Weighted clusters for the spin-1 bilinear-biquadratic model on the stacked kagome lattice, J = (1, 1), b = −2

Spins 1 sit on the infinite stacked kagome lattice (identical layers directly above each other). Its 3D cell has three sites (A1 to A3), and A2(0,1,0) is A2 shifted by (0,1,0) cells. Each cell's nine bonds form two symmetry classes:
class 1, J₁ = 1: A1–A2, A1–A2(0,1,0), A1–A3, A1–A3(−1,1,0), A2–A3, A2–A3(−1,0,0) (in a layer, making sheets)
class 2, J₂ = 1: A1–A1(0,0,1), A2–A2(0,0,1), A3–A3(0,0,1) (between layers, making chains)
H = Σ J [Sᵢ·Sⱼ + b (Sᵢ·Sⱼ)²] counts each bond once, with b = −2 and ħ = 1. Bound the ground-state energy per site, e.

Bounds are rounded outwards (lower ones down, upper ones up). Gaps and percentages come from the printed numbers.

Let c₁, c₂ be the means of ⟨S·S⟩ over each class and q₁, q₂ those of ⟨(S·S)²⟩ over each class. Then e = 2c₁ + c₂ − 4q₁ − 2q₂. One bond has S·S = −2, −1, 1 at total spin 0, 1, 2, with levels −10, −3, −1. Term by term, e ≥ −3 × 10 = −30.0000.

Any state bounds e from above. These repeat a unit along the given cell vectors, perhaps with commuting or disjoint gates on top, so that interval arithmetic can evaluate them on the infinite lattice.
optimized unit | repeated by | e ≤
six unentangled spins | (1,0,0) (0,1,0) (0,0,2) | −12.5714
two 9-site clusters | (1,0,2) (1,−1,−2) (0,1,−2) | −13.5435
one 9-site cluster joined by three 3-site gates | (1,0,0) (0,1,1) (0,1,−2) | −14.1214

For Anderson's cluster bound, spread one cell's total couplings, 6 for c₁, 3 for c₂, −12 for q₁ and −6 for q₂, over the matching terms in a cluster, to make an operator W. Averaged over its symmetry copies, ⟨W⟩ = 3e in the ground state, so e ≥ λ/3 for its lowest eigenvalue λ. The weights can be tuned, and other terms added with weights that cancel over equivalent places, since neither changes that average. These are six of 30 clusters tried with tuned weights, each the best trade-off of bound and simplicity in its size range, except III, picked as a weaker contrast:
I, a class-2 bond with two of its ten neighbours: A1, A1(0,0,1), A2, A3
II, a class-1 triangle with two of its twelve neighbours: A1, A2, A3, A2(0,0,1), A2(0,0,−1)
III, a square with two of its 14 neighbours: A1, A2, A2(0,0,1), A1(0,0,1), A3, A3(0,0,1)
IV, A1 with its six neighbours: A1, A1(0,0,1), A1(0,0,−1), A2, A3, A2(0,1,0), A3(−1,1,0)
V, A1 with its six neighbours and one further site: A1, A2, A3, A2(0,1,0), A3(−1,1,0), A1(0,0,1), A1(0,0,−1), A2(−1,1,0)
VI, A1 with its six neighbours and three further sites: A1, A2, A3, A2(0,1,0), A3(−1,1,0), A1(0,0,1), A1(0,0,−1), A2(−1,1,0), A2(0,0,1), A2(0,0,−1)

The table has certified lower bounds on e, with the number of free weights in brackets. The gap is from a row's best bound to the best trial state's energy, relative to 6.1214, that state's depth below the infinite-temperature energy −8.
cluster | sites | bonds by class | equal weights | tuned weights | added pair terms | added four-site terms | gap | seconds
I | 4 | 3+1 | −20.6235 | −18.1007 (2) | none free | none free | 65% | 0.1
II | 5 | 3+2 | −18.1297 | −16.8896 (2) | none free | none free | 45% | 0.2
III | 6 | 6+3 | −17.8683 | none free | none free | none free | 61% | <0.1
IV | 7 | 6+2 | −17.8721 | −15.3563 (2) | none free | none free | 20% | 0.5
V | 8 | 7+2 | −17.7935 | −15.3562 (12) | −15.3408 (26) | −15.3312 (74) | 20% | 12
VI | 10 | 9+4 | −17.6340 | −15.3230 (16) | −15.2779 (38) | not run | 19% | 63
On VI, tuned weights close 66% of the gap from −17.6340 and added pair terms 1.3%. The 5 sites of II beat the 6 of III by 0.9787.

Number the sites of IV from 1 to 7. Each row's terms share its weight evenly.
for | terms | equal weight | mean in a ground state of that W | tuned weight
c₁ | 1–4, 1–5, 1–6, 1–7 | 4 | −0.042 | 1.7
c₁ | 4–5, 6–7 | 2 | −1.906 | 4.3
c₂ | 1–2, 1–3 | 3 | −1.250 | 3
q₁ | 1–4, 1–5, 1–6, 1–7 | −8 | 1.616 | −14.3
q₁ | 4–5, 6–7 | −4 | 3.906 | 2.3
q₂ | 1–2, 1–3 | −6 | 2.889 | −6
Equal weights let q₁ be 1.616 on 1–4 but 3.906 on the equivalent 4–5. Tuning gives these two terms the weights −3.6 and 1.2, and both means become 2.141 in a mixture of the tuned W's lowest states. For total Sᶻ = 1, 2, 3, 4, 5, W's lowest levels are −46.0797, −46.0797, −46.0797, −45.8588, −45.6211, and no other sector goes below the least of them. With these rounded weights, interval Cholesky factorization proves W ≥ −46.0798, so e ≥ −15.3600. The table's −15.3563 comes from a separate certificate, with the weights tuned to seven decimals.

The best lower bound is the table's entry for VI with added pair terms, whose certificate isn't printed. So −15.2779 ≤ e ≤ −14.1214, which is 1.5500 to 2.7065 below the unentangled state's −12.5714. Diagonalizing 12 sites with periods (1,0,1) (1,−1,−1) (0,1,−2) gives an uncertified −14.9921.
uncertified mean | optimum of cluster VI | best trial state | difference × coefficient in e
c₁ | −0.4868 | −0.3958 | 0.1820
c₂ | −0.8726 | −0.3796 | 0.4930
q₁ | 2.1342 | 2.1826 | −0.1936
q₂ | 2.4473 | 2.1099 | 0.6748
The last column adds up to 1.1562, which differs from cluster VI's gap of 1.1565 owing to rounding.

Retuning cluster V, without added terms, at other values of b gives these bounds, beside its uncertified means:
b | e ≥ | c₁ | c₂ | q₁ | q₂
−3.5 | −25.5812 | −0.42 | −0.62 | 2.25 | 2.39
−3 | −22.1460 | −0.44 | −0.72 | 2.22 | 2.41
−2.5 | −18.7363 | −0.47 | −0.82 | 2.18 | 2.42
−1.5 | −12.0127 | −0.51 | −1.03 | 2.09 | 2.47
−1 | −8.7251 | −0.54 | −1.15 | 2.00 | 2.49
0 | −2.5749 | −0.63 | −1.32 | 1.62 | 2.39
Used as a trial state at another b, the original ground state has energy e + (2q₁ + q₂)(b + 2), which can't be below that row's bound. Since e ≤ −14.1214, b = 0 gives 2q₁ + q₂ ≥ (−2.5749 + 14.1214)/2 ≥ 5.773 and b = −3.5 gives 2q₁ + q₂ ≤ (−25.5812 + 14.1214)/(−1.5) ≤ 7.640.